# Bounds from the two-particle reduced Hamiltonian: 7 electrons in 6 orbitals of Cl···H···SiH₃ with H1 1.28 Å from Cl and 2.75 Å from Si

The reacting complex Cl···H···SiH₃, with H1 1.28 Å from Cl and 2.75 Å from Si, in a straight line. Bond lengths in Å: Si–H6 1.46. We keep 7 electrons in 6 localized ROHF/cc-pVDZ orbitals of the doublet, and freeze the other 28. Filled in the mean field: 1 = σ(H1–Cl), 2 = σ(Si–H6), 3 = p(Cl). Half filled: 4 = sp(Si). Empty: 5 = σ*(Si–H6), 6 = σ*(H1–Cl). Only the repulsion integrals that round to at least 20 millihartree in size are kept, and the mean field of the others is included in h.

H = Σ h_pq E_pq + ½ Σ (pq|rs) (E_pq E_rs − δ_qr E_ps), where E_pq = a†_p↑ a_q↑ + a†_p↓ a_q↓. It is defined by these rounded integrals, in units of 5 millihartree, with h_pq = h_qp and (pq|rs) = (qp|rs) = (rs|pq). Any others are zero.
h11 = −567, h22 = −395, h33 = −449, h44 = −341, h55 = −263, h66 = −391, h12 = −1, h14 = 15, h16 = 9, h25 = 8, h45 = −13, h46 = −21, h56 = 2
(11|11) = 133, (11|22) = 29, (11|33) = 89, (11|44) = 43, (11|55) = 30, (11|66) = 113, (22|22) = 117, (22|33) = 23, (22|44) = 60, (22|55) = 97, (22|66) = 31, (33|33) = 105, (33|44) = 32, (33|55) = 24, (33|66) = 80, (44|44) = 82, (44|55) = 62, (44|66) = 47, (55|55) = 90, (55|66) = 32, (66|66) = 109
(13|13) = 7, (16|16) = 26, (24|24) = 4, (25|25) = 22, (36|36) = 4, (45|45) = 5
(11|14) = −6, (11|16) = 4, (11|46) = 11, (22|16) = 4, (22|24) = −6, (22|25) = −16, (22|45) = 9, (22|46) = −7, (33|14) = −6, (33|16) = −16, (33|46) = 9, (44|14) = 4, (44|16) = 7, (44|24) = 6, (44|25) = 7, (44|46) = −6, (55|16) = 4, (55|24) = −4, (55|25) = −12, (55|45) = 5, (55|46) = −7, (66|16) = 12, (66|46) = 9
(13|36) = −4, (14|16) = 4, (24|25) = 5, (25|45) = −4

Proved bounds are rounded outwards, and the gaps between them come from the printed numbers. Means, estimates and other approximate numbers below are rounded one at a time, so a list of them can miss its exact total in the last digit, and one that shows as zero may just be small. The bounds and gains that are used to compare choices come from unrounded coefficients, so a proof with rounded ones can differ from them. Choices that are combined are tuned again together, so their gains do not simply add.

The aim is to bound the lowest energy E of 7 electrons from below, with a proof that diagonalizes only a two-particle matrix.

## A trial state

H is small enough to diagonalize numerically, so we use the ground state and its energy to choose a short trial state, allowing up to nine configurations and 36 determinants in all. For an upper bound, mix these configurations, where |222↑00⟩ means a†_1↑ a†_1↓ a†_2↑ a†_2↓ a†_3↑ a†_3↓ a†_4↑ acting on the vacuum, and so on:
φ1 = |222↑00⟩
φ2 = |022↑02⟩
φ3 = |202↑20⟩
φ4 = |2022↑0⟩
The determinant |222↑00⟩ has the energy −2·567 − 2·395 − 2·449 − 341 + 133 + 117 + 105 + 4·29 + 4·89 + 2·43 + 4·23 + 2·60 + 2·32 − 2·7 − 4 = −1992. By the Slater–Condon rules, the lower triangle of ⟨φi|H + 1992|φj⟩ is
φ1: 0
φ2: 26, 314
φ3: 22, 0, 248
φ4: −5, 0, 8, 204
Take ψ = 50 φ1 − 4 φ2 − 4 φ3 + φ4. Then ⟨ψ|H + 1992|ψ⟩ = −10568 and ⟨ψ|ψ⟩ = 2533, so E ≤ −1992 − 10568/2533 ≤ −1996.17.

## Putting every pair in the lowest pair state

Each of N particles belongs to N − 1 pairs, so H is the sum over all pairs of M/(N − 1), where M = h(1) + h(2) + (N − 1) v(1, 2) is Coleman's reduced Hamiltonian for two particles, and v is the repulsion. If M's lowest eigenvalue is m, then M − m is a sum of projectors on pair states, each of which contributes the square of an operator that removes a pair. There are N(N − 1)/2 pairs, so E ≥ N m/2.

Write s12 for the singlet pair state of orbitals 1 and 2, t12 for their triplets, and so on. The diagonal of M is 2 h_pp + (N − 1)(pp|pp) for s_pp, and h_pp + h_qq + (N − 1)((pp|qq) ± (pq|pq)) for s_pq and t_pq. All eigenvalues below include the off-diagonal elements too, and were bounded in exact arithmetic.

With N = 7 electrons, the diagonal is
s11 −336, s12 −788, s13 −440, s14 −650, s15 −650, s16 −124, s22 −88, s23 −706, s24 −352, s25 56, s26 −600, s33 −268, s34 −598, s35 −568, s36 −336, s44 −190, s45 −202, s46 −450, s55 14, s56 −462, s66 −128
t12 −788, t13 −524, t14 −650, t15 −650, t16 −436, t23 −706, t24 −400, t25 −208, t26 −600, t34 −598, t35 −568, t36 −384, t45 −262, t46 −450, t56 −462
Its lowest singlet and triplet eigenvalues are at least −795.7 and −795.84, so E ≥ −3.5·795.84 = −2785.44.

The same can be done with the 5 holes. The completely filled state has the energy −1144. Holes repel each other as electrons do, and their one-particle matrix is minus the Fock matrix of that state, h′_pq = −h_pq − Σ_r (2 (pq|rr) − (pr|rq)):
h′11 = −141, h′22 = −176, h′33 = −141, h′44 = −220, h′55 = −290, h′66 = −294, h′12 = 1, h′14 = −1, h′16 = −27, h′24 = 4, h′25 = 6, h′45 = −5, h′46 = 10, h′56 = −2

With N = 5 holes, the diagonal is
s11 250, s12 −201, s13 102, s14 −189, s15 −311, s16 121, s22 116, s23 −225, s24 −140, s25 10, s26 −346, s33 138, s34 −233, s35 −335, s36 −99, s44 −112, s45 −242, s46 −326, s55 −220, s56 −456, s66 −152
t12 −201, t13 46, t14 −189, t15 −311, t16 −87, t23 −225, t24 −172, t25 −166, t26 −346, t34 −233, t35 −335, t36 −131, t45 −282, t46 −326, t56 −456
Its lowest singlet and triplet eigenvalues are at least −458.97 and −459.25, so E ≥ −1144 − 2.5·459.25 = −2292.125.

Holes do better, so go on with holes. The bound is still about 296.0 below the upper bound.

## Limits on how the pairs can be distributed

From now on let s12 and t12 also stand for the mean numbers of hole pairs in those states, and n1 for the mean number of holes in orbital 1. Counting pairs gives 4 n1 = 2 s11 + Σ_q (s1q + t1q), over q ≠ 1. The bound lets all 10 pairs sit in one state, which fermions can't do. None of these quantities can be negative:
- 4 − Σ s, summed over all singlet states, which is half the excess of the total spin squared over its least value.
- 1 − n_p + s_pp, 2 − n_p − n_q + 2 s_pq and 6 − 3 n_p − 3 n_q + 2 t_pq, from squaring the operators that add a pair of holes (the D condition).
- n_p − 2 s_pp, n_p + s_pq − t_pq and 3 n_p − 3 s_pq − t_pq, from squaring the operators that flip a spin in p, or move a particle from p to q without or with a spin matrix (the G condition).
Subtracting any positive multiples of them from H only lowers it, and changes only the diagonal of M and a constant. Subtracting x s_pq or x t_pq lowers that element by 4x, and subtracting x n_p lowers each element by x for each of its particles in p.

Optimizing all 103 quantities together shows that they could raise the bound to about −2071.18 (computed, not proved), and we look for a short proof that comes close to that. We add a few quantities at a time, and stop when the rest would close little of the gap to the upper bound.

## Round 1

The bound so far would be reached by about these numbers of pairs, after sharing out any under 0.1 among the rest:
t45 = 0.11, t56 = 9.89
They imply n ≈ (0.00, 0.00, 0.00, 0.03, 2.50, 2.47), against (0.01, 0.01, 0.00, 1.00, 1.99, 1.99) in ψ. That puts more than two holes in orbitals 5 and 6. By itself a quantity can help only if it is negative for these numbers, and it can be used most heavily if it is nearly zero in ψ. Each table has a selection of the quantities not yet subtracted. Of those that are clearly negative, it has up to seven that are most negative compared with their effect on M, and any with Σ s. Of those that are clearly positive, it has the one that is smallest in ψ. The last column is what each quantity would add alone, with the best multiples (computed, not proved).

| quantity | for these numbers | in ψ | gain |
| --- | --- | --- | --- |
| 4 − Σ s | 4.00 | 0.00 | 0.0 |
| 1 − n5 + s55 | −1.50 | 0.01 | 104.6 |
| 1 − n6 + s66 | −1.47 | 0.01 | 123.8 |
| 2 − n5 − n6 + 2 s56 | −2.97 | 0.00 | 0.1 |
| n5 + s56 − t56 | −7.39 | 0.01 | 0.3 |
| 3 n5 − 3 s56 − t56 | −2.39 | 0.04 | 59.4 |
| n6 + s56 − t56 | −7.42 | 0.01 | 0.3 |
| 3 n6 − 3 s56 − t56 | −2.47 | 0.04 | 53.5 |

Optimizing these together, and leaving out those that add little, leads us to subtract
17.3(4 − Σ s) + 49.7(1 − n5 + s55) + 69.7(1 − n6 + s66) + 14.7(n5 + s56 − t56) + 4.4(3 n6 − 3 s56 − t56)

This leaves the constant 188.6 to pay, and the diagonal of M becomes
s11 319.2, s12 −131.8, s13 171.2, s14 −119.8, s15 −206.8, s16 246.7, s22 185.2, s23 −155.8, s24 −70.8, s25 114.2, s26 −220.3, s33 207.2, s34 −163.8, s35 −230.8, s36 26.7, s44 −42.8, s45 −137.8, s46 −200.3, s55 −279.6, s56 −301.3, s66 −248.6
t12 −201, t13 46, t14 −189, t15 −276, t16 −30.5, t23 −225, t24 −172, t25 −131, t26 −289.5, t34 −233, t35 −300, t36 −74.5, t45 −247, t46 −269.5, t56 −288.1
Its lowest singlet and triplet eigenvalues are at least −305.75 and −305.63, so E ≥ −1144 − 2.5·305.75 − 188.6 = −2096.975.

## Round 2

The bound so far would be reached by about these numbers of pairs, after sharing out any under 0.1 among the rest:
s46 = 0.54, s55 = 0.74, s56 = 1.32, s66 = 1.33, t15 = 0.52, t24 = 0.14, t26 = 1.65, t45 = 0.57, t46 = 0.12, t56 = 3.07
They imply n ≈ (0.13, 0.45, 0.00, 0.34, 1.74, 2.34).

| quantity | for these numbers | in ψ | gain |
| --- | --- | --- | --- |
| n1 − 2 s11 | 0.13 | 0.00 | 0.0 |
| 6 − 3 n1 − 3 n6 + 2 t16 | −1.41 | 0.00 | 4.6 |
| 6 − 3 n2 − 3 n5 + 2 t25 | −0.56 | 0.00 | 3.2 |
| 2 − n2 − n6 + 2 s26 | −0.79 | 0.01 | 3.2 |
| n2 + s26 − t26 | −1.20 | 0.00 | 7.3 |
| 6 − 3 n3 − 3 n6 + 2 t36 | −1.02 | 0.04 | 2.7 |
| 6 − 3 n4 − 3 n6 + 2 t46 | −1.81 | 0.02 | 6.7 |
| 3 n5 − 3 s56 − t56 | −1.81 | 0.04 | 3.4 |

Optimizing these together with the ones subtracted earlier, and leaving out those that add little, leads us to subtract, in all,
5.4(4 − Σ s) + 43.5(1 − n5 + s55) + 75.7(1 − n6 + s66) + 9.8(6 − 3 n1 − 3 n6 + 2 t16) + 19.2(6 − 3 n2 − 3 n5 + 2 t25) + 9.2(6 − 3 n3 − 3 n6 + 2 t36) + 5.8(6 − 3 n4 − 3 n6 + 2 t46) + 3.6(n5 + s56 − t56)

This leaves the constant 404.8 to pay, and the diagonal of M becomes
s11 330.4, s12 −92.4, s13 180.6, s14 −120.6, s15 −162.5, s16 322.1, s22 252.8, s23 −118.2, s24 −43.4, s25 186.7, s26 −116.7, s33 214.8, s34 −166.4, s35 −188.3, s36 100.3, s44 −55.6, s45 −105.5, s46 −136.9, s55 −177.4, s56 −201.2, s66 −133
t12 −114, t13 103, t14 −142.2, t15 −184.1, t16 14.1, t23 −139.8, t24 −97, t25 −164.5, t26 −138.3, t34 −188, t35 −209.9, t36 −26.9, t45 −167.1, t46 −204.9, t56 −194
Its lowest singlet and triplet eigenvalues are at least −212.33 and −212.34, so E ≥ −1144 − 2.5·212.34 − 404.8 = −2079.65.

## Where the slack is

As we saw, all the quantities together give about −2071.18. They only change the diagonal of M. The full D, Q and G conditions, whose squares also mix different orbitals, would give about −1996.61 with the same limit on the spin (both computed, not proved).

The lower bound is at most 83.48 below the upper bound. Evaluating each nonnegative part in ψ shows where that slack lies.

| part | slack |
| --- | --- |
| 5.4(4 − Σ s) | 0.00 |
| 43.5(1 − n5 + s55) | 0.27 |
| 75.7(1 − n6 + s66) | 0.48 |
| 9.8(6 − 3 n1 − 3 n6 + 2 t16) | 0.00 |
| 19.2(6 − 3 n2 − 3 n5 + 2 t25) | 0.00 |
| 9.2(6 − 3 n3 − 3 n6 + 2 t36) | 0.35 |
| 5.8(6 − 3 n4 − 3 n6 + 2 t46) | 0.11 |
| 3.6(n5 + s56 − t56) | 0.05 |
| the pairs above the lowest eigenvalue of M | 82.22 |

## Result

So −2079.65 ≤ E ≤ −1996.17 is proved for this Hamiltonian. The window is 83.48 wide (about 417 millihartree). Diagonalizing in floating point gives E ≈ −1996.52, which isn't part of the proof.

# The same method for 7 electrons in 6 orbitals of Cl···H···SiH₃ with H1 1.39 Å from Cl and 1.86 Å from Si

The reacting complex Cl···H···SiH₃, with H1 1.39 Å from Cl and 1.86 Å from Si, in a straight line. Its heavy atoms lie along y. Bond lengths in Å: Si–H6 1.46. We keep 7 electrons in 6 localized ROHF/cc-pVDZ orbitals of the doublet, and freeze the other 28. Filled in the mean field: 1 = σ(H1–Cl), 2 = σ(Si–H6), 3 = px(Cl). Half filled: 4 = py(Cl) − sp(Si). Empty: 5 = σ*(Si–H6), 6 = σ*(Cl–H1–Si). Only the repulsion integrals that round to at least 20 millihartree in size are kept, and the mean field of the others is included in h.

H = Σ h_pq E_pq + ½ Σ (pq|rs) (E_pq E_rs − δ_qr E_ps), where E_pq = a†_p↑ a_q↑ + a†_p↓ a_q↓. It is defined by these rounded integrals, in units of 5 millihartree, with h_pq = h_qp and (pq|rs) = (qp|rs) = (rs|pq). Any others are zero.
h11 = −568, h22 = −421, h33 = −463, h44 = −411, h55 = −290, h66 = −391, h12 = −5, h14 = −19, h16 = 5, h23 = −1, h24 = 10, h25 = 1, h45 = 11, h46 = −43, h56 = −9
(11|11) = 119, (11|22) = 38, (11|33) = 83, (11|44) = 70, (11|55) = 40, (11|66) = 101, (22|22) = 117, (22|33) = 28, (22|44) = 56, (22|55) = 97, (22|66) = 46, (33|33) = 104, (33|44) = 51, (33|55) = 29, (33|66) = 68, (44|44) = 76, (44|55) = 58, (44|66) = 72, (55|55) = 90, (55|66) = 47, (66|66) = 99
(13|13) = 5, (14|14) = 13, (16|16) = 23, (24|24) = 4, (25|25) = 21, (45|45) = 4, (46|46) = 13
(11|14) = 10, (11|16) = −14, (11|24) = −5, (11|25) = 4, (11|46) = 19, (22|14) = −8, (22|24) = 6, (22|25) = −16, (22|45) = −8, (22|46) = −12, (22|56) = 5, (33|14) = 17, (33|16) = 10, (33|46) = 19, (44|14) = −8, (44|16) = −7, (44|24) = −6, (44|25) = 7, (55|14) = −9, (55|24) = 4, (55|25) = −12, (55|45) = −4, (55|46) = −12, (66|16) = −20, (66|24) = −5, (66|25) = 5, (66|46) = 12
(14|16) = 10, (14|46) = 8, (24|25) = −5, (25|45) = 4

The aim is to bound the lowest energy E of 7 electrons from below, with a proof that diagonalizes only a two-particle matrix.

## A trial state

H is small enough to diagonalize numerically, so we use the ground state and its energy to choose a short trial state, allowing up to nine configurations and 36 determinants in all. For an upper bound, mix these configurations, where |↑22↓0↑⟩ means a†_1↑ a†_2↑ a†_2↓ a†_3↑ a†_3↓ a†_4↓ a†_6↑ acting on the vacuum, and so on:
φ1 = |222↑00⟩
φ2 = |202↑20⟩
φ3 = |022↑02⟩
φ4 = |↑22↑0↓⟩ − 2|↑22↓0↑⟩ + |↓22↑0↑⟩
φ5 = |02220↑⟩
The determinant |222↑00⟩ has the energy −2·568 − 2·421 − 2·463 − 411 + 119 + 117 + 104 + 4·38 + 4·83 + 2·70 + 4·28 + 2·56 + 2·51 − 2·5 − 13 − 4 = −2052. By the Slater–Condon rules, the lower triangle of ⟨φi|H + 2052|φj⟩ is
φ1: 0
φ2: 21, 251
φ3: 23, 0, 320
φ4: −24, 0, 24, 930
φ5: −10, 0, 17, 27, 259
Take ψ = 50 φ1 − 4 φ2 − 4 φ3 + φ4 + 2 φ5. Then ⟨ψ|H + 2052|ψ⟩ = −11254 and ⟨ψ|ψ⟩ = 2542, so E ≤ −2052 − 11254/2542 ≤ −2056.42.

## Putting every pair in the lowest pair state

All eigenvalues below include the off-diagonal elements too, and were bounded in exact arithmetic.

With N = 7 electrons, the diagonal is
s11 −422, s12 −761, s13 −503, s14 −481, s15 −618, s16 −215, s22 −140, s23 −716, s24 −472, s25 −3, s26 −536, s33 −302, s34 −568, s35 −579, s36 −446, s44 −366, s45 −329, s46 −292, s55 −40, s56 −399, s66 −188
t12 −761, t13 −563, t14 −637, t15 −618, t16 −491, t23 −716, t24 −520, t25 −255, t26 −536, t34 −568, t35 −579, t36 −446, t45 −377, t46 −448, t56 −399
Its lowest singlet and triplet eigenvalues are at least −786.47 and −789.4, so E ≥ −3.5·789.4 = −2762.9.

The same can be done with the 5 holes. The completely filled state has the energy −1113. Holes repel each other as electrons do, and their one-particle matrix is minus the Fock matrix of that state, h′_pq = −h_pq − Σ_r (2 (pq|rr) − (pr|rq)):
h′11 = −174, h′22 = −201, h′33 = −154, h′44 = −245, h′55 = −317, h′66 = −340, h′12 = 5, h′14 = 17, h′16 = 31, h′23 = 1, h′24 = 6, h′25 = −5, h′45 = 4, h′46 = 13, h′56 = −1

With N = 5 holes, the diagonal is
s11 128, s12 −223, s13 24, s14 −87, s15 −331, s16 −18, s22 66, s23 −243, s24 −206, s25 −46, s26 −357, s33 108, s34 −195, s35 −355, s36 −222, s44 −186, s45 −314, s46 −245, s55 −274, s56 −469, s66 −284
t12 −223, t13 −16, t14 −191, t15 −331, t16 −202, t23 −243, t24 −238, t25 −214, t26 −357, t34 −195, t35 −355, t36 −222, t45 −346, t46 −349, t56 −469
Its lowest singlet and triplet eigenvalues are at least −483.72 and −484.92, so E ≥ −1113 − 2.5·484.92 = −2325.3.

Holes do better, so go on with holes. The bound is still about 268.9 below the upper bound.

## Limits on how the pairs can be distributed

From now on let s12 and t12 also stand for the mean numbers of hole pairs in those states, and n1 for the mean number of holes in orbital 1. Counting pairs gives 4 n1 = 2 s11 + Σ_q (s1q + t1q), over q ≠ 1. None of these quantities can be negative:
- 4 − Σ s, summed over all singlet states, which is half the excess of the total spin squared over its least value.
- 1 − n_p + s_pp, 2 − n_p − n_q + 2 s_pq and 6 − 3 n_p − 3 n_q + 2 t_pq, from squaring the operators that add a pair of holes (the D condition).
- n_p − 2 s_pp, n_p + s_pq − t_pq and 3 n_p − 3 s_pq − t_pq, from squaring the operators that flip a spin in p, or move a particle from p to q without or with a spin matrix (the G condition).
Subtracting x s_pq or x t_pq lowers that element by 4x, and subtracting x n_p lowers each element by x for each of its particles in p.

Optimizing all 103 quantities together shows that they could raise the bound to about −2176.64 (computed, not proved), and we look for a short proof that comes close to that.

## Round 1

The bound so far would be reached by about these numbers of pairs, after sharing out any under 0.1 among the rest:
t15 = 0.27, t26 = 0.18, t45 = 0.5, t56 = 9.05
They imply n ≈ (0.07, 0.05, 0.00, 0.13, 2.46, 2.31), against (0.02, 0.01, 0.00, 1.00, 1.99, 1.98) in ψ. That puts more than two holes in orbitals 5 and 6. The last column is what each quantity would add alone, with the best multiples (computed, not proved).

| quantity | for these numbers | in ψ | gain |
| --- | --- | --- | --- |
| 4 − Σ s | 4.00 | 0.00 | 0.0 |
| 1 − n5 + s55 | −1.46 | 0.01 | 81.3 |
| 1 − n6 + s66 | −1.31 | 0.01 | 57.6 |
| 6 − 3 n2 − 3 n5 + 2 t25 | −1.50 | 0.00 | 48.4 |
| 2 − n5 − n6 + 2 s56 | −2.76 | 0.00 | 0.5 |
| n5 + s56 − t56 | −6.60 | 0.02 | 1.1 |
| n6 + s56 − t56 | −6.74 | 0.01 | 1.1 |
| 3 n6 − 3 s56 − t56 | −2.13 | 0.04 | 33.2 |

Optimizing these together, and leaving out those that add little, leads us to subtract
16.4(4 − Σ s) + 67.1(1 − n5 + s55) + 30.9(1 − n6 + s66) + 7.4(6 − 3 n2 − 3 n5 + 2 t25) + 9.9(n5 + s56 − t56)

This leaves the constant 208 to pay, and the diagonal of M becomes
s11 193.6, s12 −135.2, s13 89.6, s14 −21.4, s15 −186, s16 78.5, s22 176, s23 −155.2, s24 −118.2, s25 121.2, s26 −238.3, s33 173.6, s34 −129.4, s35 −210, s36 −125.5, s44 −120.4, s45 −169, s46 −148.5, s55 −318, s56 −332.7, s66 −280.2
t12 −200.8, t13 −16, t14 −191, t15 −251.6, t16 −171.1, t23 −220.8, t24 −215.8, t25 −171.6, t26 −303.9, t34 −195, t35 −275.6, t36 −191.1, t45 −266.6, t46 −318.1, t56 −319.1
Its lowest singlet and triplet eigenvalues are at least −353.78 and −353.78, so E ≥ −1113 − 2.5·353.78 − 208 = −2205.45.

## Round 2

The bound so far would be reached by about these numbers of pairs, after sharing out any under 0.1 among the rest:
s44 = 0.11, s46 = 0.26, s55 = 0.57, s56 = 1.42, s66 = 1.48, t15 = 0.17, t24 = 0.17, t26 = 1.55, t45 = 0.54, t46 = 0.69, t56 = 3.04
They imply n ≈ (0.04, 0.43, 0.00, 0.47, 1.58, 2.48).

| quantity | for these numbers | in ψ | gain |
| --- | --- | --- | --- |
| n2 − 2 s22 | 0.43 | 0.00 | 0.0 |
| 2 − n1 − n6 + 2 s16 | −0.52 | 0.00 | 4.6 |
| 6 − 3 n1 − 3 n6 + 2 t16 | −1.57 | 0.00 | 16.8 |
| 2 − n2 − n6 + 2 s26 | −0.91 | 0.02 | 4.4 |
| n2 + s26 − t26 | −1.12 | 0.00 | 6.7 |
| 6 − 3 n3 − 3 n6 + 2 t36 | −1.44 | 0.05 | 13.0 |
| 6 − 3 n4 − 3 n6 + 2 t46 | −1.47 | 0.02 | 7.0 |
| 3 n5 − 3 s56 − t56 | −2.57 | 0.05 | 19.7 |

Optimizing these together with the ones subtracted earlier, and leaving out those that add little, leads us to subtract, in all,
29.1(1 − n5 + s55) + 23.9(1 − n6 + s66) + 9.9(6 − 3 n1 − 3 n6 + 2 t16) + 17.5(6 − 3 n2 − 3 n5 + 2 t25) + 5.9(6 − 3 n4 − 3 n6 + 2 t46) + 7.5(n5 + s56 − t56) + 7.4(3 n5 − 3 s56 − t56)

This leaves the constant 252.8 to pay, and the diagonal of M becomes
s11 187.4, s12 −140.8, s13 53.7, s14 −39.6, s15 −249.4, s16 83, s22 171, s23 −190.5, s24 −135.8, s25 58.4, s26 −233.2, s33 108, s34 −177.3, s35 −303.1, s36 −150.7, s44 −150.6, s45 −244.4, s46 −156, s55 −286.6, s56 −287, s66 −237
t12 −140.8, t13 13.7, t14 −143.6, t15 −249.4, t16 −180.2, t23 −190.5, t24 −167.8, t25 −249.6, t26 −233.2, t34 −177.3, t35 −303.1, t36 −150.7, t45 −276.4, t46 −307.2, t56 −286.2
Its lowest singlet and triplet eigenvalues are at least −326.77 and −326.76, so E ≥ −1113 − 2.5·326.77 − 252.8 = −2182.725.

## Where the slack is

As we saw, all the quantities together give about −2176.64. They only change the diagonal of M. The full D, Q and G conditions, whose squares also mix different orbitals, would give about −2057.25 with the same limit on the spin (both computed, not proved).

The lower bound is at most 126.31 below the upper bound.

| part | slack |
| --- | --- |
| 29.1(1 − n5 + s55) | 0.18 |
| 23.9(1 − n6 + s66) | 0.15 |
| 9.9(6 − 3 n1 − 3 n6 + 2 t16) | 0.05 |
| 17.5(6 − 3 n2 − 3 n5 + 2 t25) | 0.00 |
| 5.9(6 − 3 n4 − 3 n6 + 2 t46) | 0.15 |
| 7.5(n5 + s56 − t56) | 0.12 |
| 7.4(3 n5 − 3 s56 − t56) | 0.37 |
| the pairs above the lowest eigenvalue of M | 125.28 |
| rounding of the total and of the rows above | 0.01 |

## Result

So, rounding outwards, −2182.73 ≤ E ≤ −2056.42 is proved for this Hamiltonian. The window is 126.31 wide (about 632 millihartree). Diagonalizing in floating point gives E ≈ −2056.84, which isn't part of the proof.

# The same method for 7 electrons in 6 orbitals of Cl···H···SiH₃ with H1 1.98 Å from Cl and 1.50 Å from Si

The reacting complex Cl···H···SiH₃, with H1 1.98 Å from Cl and 1.50 Å from Si, in a straight line. Its heavy atoms lie along y. Bond lengths in Å: Si–H6 1.46. We keep 7 electrons in 6 localized ROHF/cc-pVDZ orbitals of the doublet, and freeze the other 28. Filled in the mean field: 1 = σ(H1–Si), 2 = σ(Si–H6), 3 = px(Cl). Half filled: 4 = py(Cl). Empty: 5 = σ*(Si–H6), 6 = σ*(H1–Si). Only the repulsion integrals that round to at least 20 millihartree in size are kept, and the mean field of the others is included in h.

H = Σ h_pq E_pq + ½ Σ (pq|rs) (E_pq E_rs − δ_qr E_ps), where E_pq = a†_p↑ a_q↑ + a†_p↓ a_q↓. It is defined by these rounded integrals, in units of 5 millihartree, with h_pq = h_qp and (pq|rs) = (qp|rs) = (rs|pq). Any others are zero.
h11 = −483, h22 = −418, h33 = −437, h44 = −443, h55 = −294, h66 = −336, h12 = −12, h14 = −11, h15 = −12, h16 = −26, h24 = −2, h25 = 2, h26 = 12, h45 = 1, h46 = 7, h56 = 16
(11|11) = 111, (11|22) = 52, (11|33) = 48, (11|44) = 57, (11|55) = 56, (11|66) = 95, (22|22) = 118, (22|33) = 26, (22|44) = 30, (22|55) = 97, (22|66) = 59, (33|33) = 106, (33|44) = 91, (33|55) = 28, (33|66) = 41, (44|44) = 99, (44|55) = 32, (44|66) = 48, (55|55) = 90, (55|66) = 61, (66|66) = 90
(14|14) = 9, (16|16) = 22, (25|25) = 22, (34|34) = 6, (56|56) = 4
(11|14) = −14, (11|16) = 20, (11|25) = 8, (11|26) = −6, (11|56) = −4, (22|14) = −8, (22|15) = 6, (22|16) = −7, (22|24) = 4, (22|25) = −17, (22|46) = 6, (22|56) = −5, (33|14) = 14, (33|16) = 6, (33|46) = −9, (44|14) = 13, (44|16) = 8, (44|46) = −10, (55|14) = −9, (55|16) = −6, (55|25) = −13, (55|46) = 6, (66|14) = −12, (66|16) = 15, (66|25) = 8, (66|26) = −4
(16|46) = −5

The aim is to bound the lowest energy E of 7 electrons from below, with a proof that diagonalizes only a two-particle matrix.

## A trial state

H is small enough to diagonalize numerically, so we use the ground state and its energy to choose a short trial state, allowing up to nine configurations and 36 determinants in all. For an upper bound, mix these configurations, where |222↑00⟩ means a†_1↑ a†_1↓ a†_2↑ a†_2↓ a†_3↑ a†_3↓ a†_4↑ acting on the vacuum, and so on:
φ1 = |222↑00⟩
φ2 = |202↑20⟩
φ3 = |022↑02⟩
The determinant |222↑00⟩ has the energy −2·483 − 2·418 − 2·437 − 443 + 111 + 118 + 106 + 4·52 + 4·48 + 2·57 + 4·26 + 2·30 + 2·91 − 9 − 6 = −1939. By the Slater–Condon rules, the lower triangle of ⟨φi|H + 1939|φj⟩ is
φ1: 0
φ2: 22, 248
φ3: 22, 0, 264
Take ψ = 50 φ1 − 4 φ2 − 4 φ3. Then ⟨ψ|H + 1939|ψ⟩ = −9408 and ⟨ψ|ψ⟩ = 2532, so E ≤ −1939 − 9408/2532 ≤ −1942.71.

## Putting every pair in the lowest pair state

All eigenvalues below include the off-diagonal elements too, and were bounded in exact arithmetic.

With N = 7 electrons, the diagonal is
s11 −300, s12 −589, s13 −632, s14 −530, s15 −441, s16 −117, s22 −128, s23 −699, s24 −681, s25 2, s26 −400, s33 −238, s34 −298, s35 −563, s36 −527, s44 −292, s45 −545, s46 −491, s55 −48, s56 −240, s66 −132
t12 −589, t13 −632, t14 −638, t15 −441, t16 −381, t23 −699, t24 −681, t25 −262, t26 −400, t34 −370, t35 −563, t36 −527, t45 −545, t46 −491, t56 −288
Its lowest singlet and triplet eigenvalues are at least −716.14 and −714.54, so E ≥ −3.5·716.14 = −2506.49.

The same can be done with the 5 holes. The completely filled state has the energy −1050. Holes repel each other as electrons do, and their one-particle matrix is minus the Fock matrix of that state, h′_pq = −h_pq − Σ_r (2 (pq|rr) − (pr|rq)):
h′11 = −213, h′22 = −206, h′33 = −131, h′44 = −157, h′55 = −318, h′66 = −336, h′12 = 12, h′14 = 37, h′16 = −11, h′24 = −2, h′25 = −4, h′26 = 4, h′45 = −1, h′46 = −3, h′56 = 2

With N = 5 holes, the diagonal is
s11 18, s12 −211, s13 −152, s14 −106, s15 −307, s16 −81, s22 60, s23 −233, s24 −243, s25 −48, s26 −306, s33 162, s34 100, s35 −337, s36 −303, s44 82, s45 −347, s46 −301, s55 −276, s56 −394, s66 −312
t12 −211, t13 −152, t14 −178, t15 −307, t16 −257, t23 −233, t24 −243, t25 −224, t26 −306, t34 52, t35 −337, t36 −303, t45 −347, t46 −301, t56 −426
Its lowest singlet and triplet eigenvalues are at least −421.18 and −446.18, so E ≥ −1050 − 2.5·446.18 = −2165.45.

Holes do better, so go on with holes. The bound is still about 222.7 below the upper bound.

## Limits on how the pairs can be distributed

From now on let s12 and t12 also stand for the mean numbers of hole pairs in those states, and n1 for the mean number of holes in orbital 1. Counting pairs gives 4 n1 = 2 s11 + Σ_q (s1q + t1q), over q ≠ 1. None of these quantities can be negative:
- 4 − Σ s, summed over all singlet states, which is half the excess of the total spin squared over its least value.
- 1 − n_p + s_pp, 2 − n_p − n_q + 2 s_pq and 6 − 3 n_p − 3 n_q + 2 t_pq, from squaring the operators that add a pair of holes (the D condition).
- n_p − 2 s_pp, n_p + s_pq − t_pq and 3 n_p − 3 s_pq − t_pq, from squaring the operators that flip a spin in p, or move a particle from p to q without or with a spin matrix (the G condition).
Subtracting x s_pq or x t_pq lowers that element by 4x, and subtracting x n_p lowers each element by x for each of its particles in p.

Optimizing all 103 quantities together shows that they could raise the bound to about −2028.76 (computed, not proved), and we look for a short proof that comes close to that.

## Round 1

The bound so far would be reached by about these numbers of pairs, after sharing out any under 0.1 among the rest:
t15 = 0.62, t26 = 0.42, t45 = 0.39, t56 = 8.57
They imply n ≈ (0.16, 0.11, 0.00, 0.10, 2.40, 2.25), against (0.01, 0.01, 0.00, 1.00, 1.99, 1.99) in ψ. That puts more than two holes in orbitals 5 and 6. The last column is what each quantity would add alone, with the best multiples (computed, not proved).

| quantity | for these numbers | in ψ | gain |
| --- | --- | --- | --- |
| 4 − Σ s | 4.00 | 0.00 | 0.0 |
| 1 − n5 + s55 | −1.40 | 0.01 | 62.9 |
| 1 − n6 + s66 | −1.25 | 0.01 | 40.7 |
| 6 − 3 n2 − 3 n5 + 2 t25 | −1.50 | 0.00 | 47.2 |
| 2 − n5 − n6 + 2 s56 | −2.64 | 0.00 | 10.1 |
| n5 + s56 − t56 | −6.18 | 0.01 | 23.2 |
| n6 + s56 − t56 | −6.32 | 0.01 | 23.9 |
| 3 n6 − 3 s56 − t56 | −1.83 | 0.04 | 22.9 |

Optimizing these together, and leaving out those that add little, leads us to subtract
13(4 − Σ s) + 64(1 − n5 + s55) + 18.2(6 − 3 n2 − 3 n5 + 2 t25) + 12.1(n5 + s56 − t56)

This leaves the constant 225.2 to pay, and the diagonal of M becomes
s11 70, s12 −104.4, s13 −100, s14 −54, s15 −148.5, s16 −29, s22 221.2, s23 −126.4, s24 −136.4, s25 165.1, s26 −199.4, s33 214, s34 152, s35 −178.5, s36 −251, s44 134, s45 −188.5, s46 −249, s55 −267, s56 −283.9, s66 −260
t12 −156.4, t13 −152, t14 −178, t15 −200.5, t16 −257, t23 −178.4, t24 −188.4, t25 −208.5, t26 −251.4, t34 52, t35 −230.5, t36 −303, t45 −240.5, t46 −301, t56 −271.1
Its lowest singlet and triplet eigenvalues are at least −311.32 and −311.33, so E ≥ −1050 − 2.5·311.33 − 225.2 = −2053.525.

## Round 2

The bound so far would be reached by about these numbers of pairs, after sharing out any under 0.1 among the rest:
s26 = 0.32, s55 = 0.45, s56 = 1.39, s66 = 1.65, t12 = 0.26, t15 = 0.39, t16 = 0.18, t26 = 1.68, t45 = 0.27, t46 = 0.52, t56 = 2.89
They imply n ≈ (0.21, 0.57, 0.00, 0.20, 1.46, 2.57).

| quantity | for these numbers | in ψ | gain |
| --- | --- | --- | --- |
| n1 − 2 s11 | 0.21 | 0.00 | 0.0 |
| 2 − n1 − n6 + 2 s16 | −0.78 | 0.00 | 6.4 |
| 6 − 3 n1 − 3 n6 + 2 t16 | −1.97 | 0.00 | 12.7 |
| n2 + s26 − t26 | −0.80 | 0.00 | 2.1 |
| 6 − 3 n3 − 3 n6 + 2 t36 | −1.71 | 0.04 | 1.2 |
| 2 − n4 − n6 + 2 s46 | −0.77 | 0.01 | 2.1 |
| 6 − 3 n4 − 3 n6 + 2 t46 | −1.26 | 0.02 | 2.4 |
| 3 n5 − 3 s56 − t56 | −2.68 | 0.04 | 8.5 |

Optimizing these together with the ones subtracted earlier, and leaving out those that add little, leads us to subtract, in all,
36.7(1 − n5 + s55) + 10.7(6 − 3 n1 − 3 n6 + 2 t16) + 23.2(6 − 3 n2 − 3 n5 + 2 t25) + 3.8(6 − 3 n4 − 3 n6 + 2 t46) + 7.8(n5 + s56 − t56) + 4.3(3 n5 − 3 s56 − t56)

This leaves the constant 262.9 to pay, and the diagonal of M becomes
s11 82.2, s12 −109.3, s13 −119.9, s14 −62.5, s15 −189.3, s16 −5.4, s22 199.2, s23 −163.4, s24 −162, s25 107.2, s26 −192.9, s33 162, s34 111.4, s35 −251.4, s36 −259.5, s44 104.8, s45 −250, s46 −246.1, s55 −251.6, s56 −244.5, s66 −225
t12 −109.3, t13 −119.9, t14 −134.5, t15 −189.3, t16 −267, t23 −163.4, t24 −162, t25 −254.4, t26 −192.9, t34 63.4, t35 −251.4, t36 −259.5, t45 −250, t46 −276.5, t56 −248.5
Its lowest singlet and triplet eigenvalues are at least −287.63 and −287.62, so E ≥ −1050 − 2.5·287.63 − 262.9 = −2031.975.

## Where the slack is

As we saw, all the quantities together give about −2028.76. They only change the diagonal of M. The full D, Q and G conditions, whose squares also mix different orbitals, would give about −1943.27 with the same limit on the spin (both computed, not proved).

The lower bound is at most 89.27 below the upper bound.

| part | slack |
| --- | --- |
| 36.7(1 − n5 + s55) | 0.23 |
| 10.7(6 − 3 n1 − 3 n6 + 2 t16) | 0.00 |
| 23.2(6 − 3 n2 − 3 n5 + 2 t25) | 0.00 |
| 3.8(6 − 3 n4 − 3 n6 + 2 t46) | 0.07 |
| 7.8(n5 + s56 − t56) | 0.10 |
| 4.3(3 n5 − 3 s56 − t56) | 0.16 |
| the pairs above the lowest eigenvalue of M | 88.69 |
| rounding of the total and of the rows above | 0.02 |

## Result

So, rounding outwards, −2031.98 ≤ E ≤ −1942.71 is proved for this Hamiltonian. The window is 89.27 wide (about 446 millihartree). Diagonalizing in floating point gives E ≈ −1943.03, which isn't part of the proof.